Enclosing the natural occupation numbers of dimethyldioxirane

Dimethyldioxirane, C₃H₆O₂, has the SMILES CC1(C)OO1, whose order numbers its heavy atoms. The conformer taken has these (x, y, z) in Å and their images under x → −x and y → −y: C1 (0, −1.29, 0.32), C2 (0, 0, −0.46), O4 (−0.75, 0, −1.64), H on C1 (0.89, −1.35, 0.96), H on C1 (0, −2.14, −0.37). Ĥ is the Coulomb Hamiltonian of 10 electrons (30 more are frozen) in 8 orbitals: 4b₂² 9a₁² 4b₁² 5b₂² 2a₂² of Hartree–Fock (RHF) in cc-pVDZ, and the span of their 3 most occupied MP2 natural virtuals. Its rounded integrals define a finite-basis problem, not the continuum one. Energies are in mEh, with totals counted from E(RHF) = −266.716 Eh. The Fock levels are 4b₂ −545 (43% on H), 9a₁ −536, 4b₁ −518, 5b₂ −491, 2a₂ −466, 5b₁ 330, 10a₁ 858 and 6b₂ 993. Percentages are uncertified weights of orbitals on atoms (all H together) and, below, of vectors in excitations i → a of the RHF determinant (only the largest are listed).

ψ is the lowest of 318 ¹A₁ states (in C₂v), and n₁ ≥ … ≥ n₈ are the eigenvalues of its spin-summed one-electron density matrix. Given sharp floors L under its energy and β under the next level, bound them from the energies E and occupations of trial states φ: configuration interaction truncated by excitation rank. Bounds are rounded outwards. Widths are taken from the printed bounds; other table entries, intermediate steps and diagnostics use unrounded values.

As an exception, sums of occupations come from their rounded bounds. The margin (±) from Weyl's inequality is rounded up.

The second ¹A₁ level (97% 4b₁ → 5b₁), rounded down, is β = 470. A verified Cholesky factorization of Ĥ − β plus a rank-one term proves that only ψ lies below it (this step needs the whole matrix, and is not timed below). A converged Temple bound gives L ≈ −41.017. By Eckart, the angle between φ and ψ has sin²θ ≤ (E − L)/(β − L). Half of any orbital's occupation is a probability, sin²α, and no measurement separates two states by more than their angle, so α moves by at most θ. By min–max this holds for each n_k.

CISD lies 0.79234 above L, so θ ≤ arcsin √(0.79234/511.017) ≈ 0.03939. Its n₆ = 0.0258 has α = 0.1138, so ψ's lies between 2 sin²(0.1138 − θ) and 2 sin²(0.1138 + θ), in [0.011, 0.047]. Its n₅ = 1.9768 has α = 1.4628, so ψ's lies between 2 sin²(1.4628 − θ) and 2 sin²(1.4628 + θ), in [1.956, 1.991]. Weyl's inequality with the trace distance gives only n₆ = 0.0258 ± 0.0788, which does not even prove it positive. The last column divides by the uncertified true n₆ = 0.0271.
φ | dimension | ms to find φ | E − L | θ ≤ | true θ (uncertified) | n₅ of φ | of ψ | n₆ of φ | of ψ | width/n₆
RHF | 1 | <0.1 | 41.0 | 0.288 | 0.15 | 2 | [1.839, 2] | 0 | [0, 0.161] | 5.9
CISD | 41 | 0.2 | 0.792 | 0.0394 | 0.015 | 1.9768 | [1.956, 1.991] | 0.0258 | [0.011, 0.047] | 1.3
CISDT | 124 | 0.6 | 0.637 | 0.0354 | 0.013 | 1.9765 | [1.958, 1.990] | 0.0261 | [0.012, 0.045] | 1.2
CISDTQ | 244 | 2 | 0.00301 | 0.00243 | 0.00075 | 1.9756 | [1.9745, 1.9767] | 0.0271 | [0.0260, 0.0283] | 0.085
CISDTQ5 | 301 | 3 | 0.00155 | 0.00175 | 0.00053 | 1.9756 | [1.9748, 1.9764] | 0.0271 | [0.0263, 0.0280] | 0.063

With CISDTQ5's θ ≤ 0.00175:
occupation | φ's natural orbital | in φ | α | in ψ
n₁ | 81% 4b₂ | 2.0000 | 1.5673 | [1.999945, 1.999994]
n₂ | 81% 5b₂ | 1.9985 | 1.5436 | [1.99833, 1.99871]
n₃ | 100% 4b₁ | 1.9919 | 1.5070 | [1.99142, 1.99232]
n₄ | 100% 2a₂ | 1.9901 | 1.5003 | [1.98957, 1.99056]
n₅ | 100% 9a₁ | 1.9756 | 1.4601 | [1.9748, 1.9764]
n₆ | 100% 5b₁ | 0.0271 | 0.1167 | [0.0263, 0.0280]
n₇ | 100% 6b₂ | 0.0097 | 0.0698 | [0.00924, 0.01022]
n₈ | 100% 10a₁ | 0.0071 | 0.0597 | [0.00670, 0.00754]

The weak occupations, from n₆ on, add up to [0.0422, 0.0458], while 10 less the others gives [0.0420, 0.0460]. Between 0.02 and 1.98, a common rule for choosing active orbitals, lie n₅ to n₆, and provably no others. Lowering L by 0.1 would widen n₆ to [0.020, 0.035], by 1 to [0.010, 0.052] and by 10 to [0, 0.128].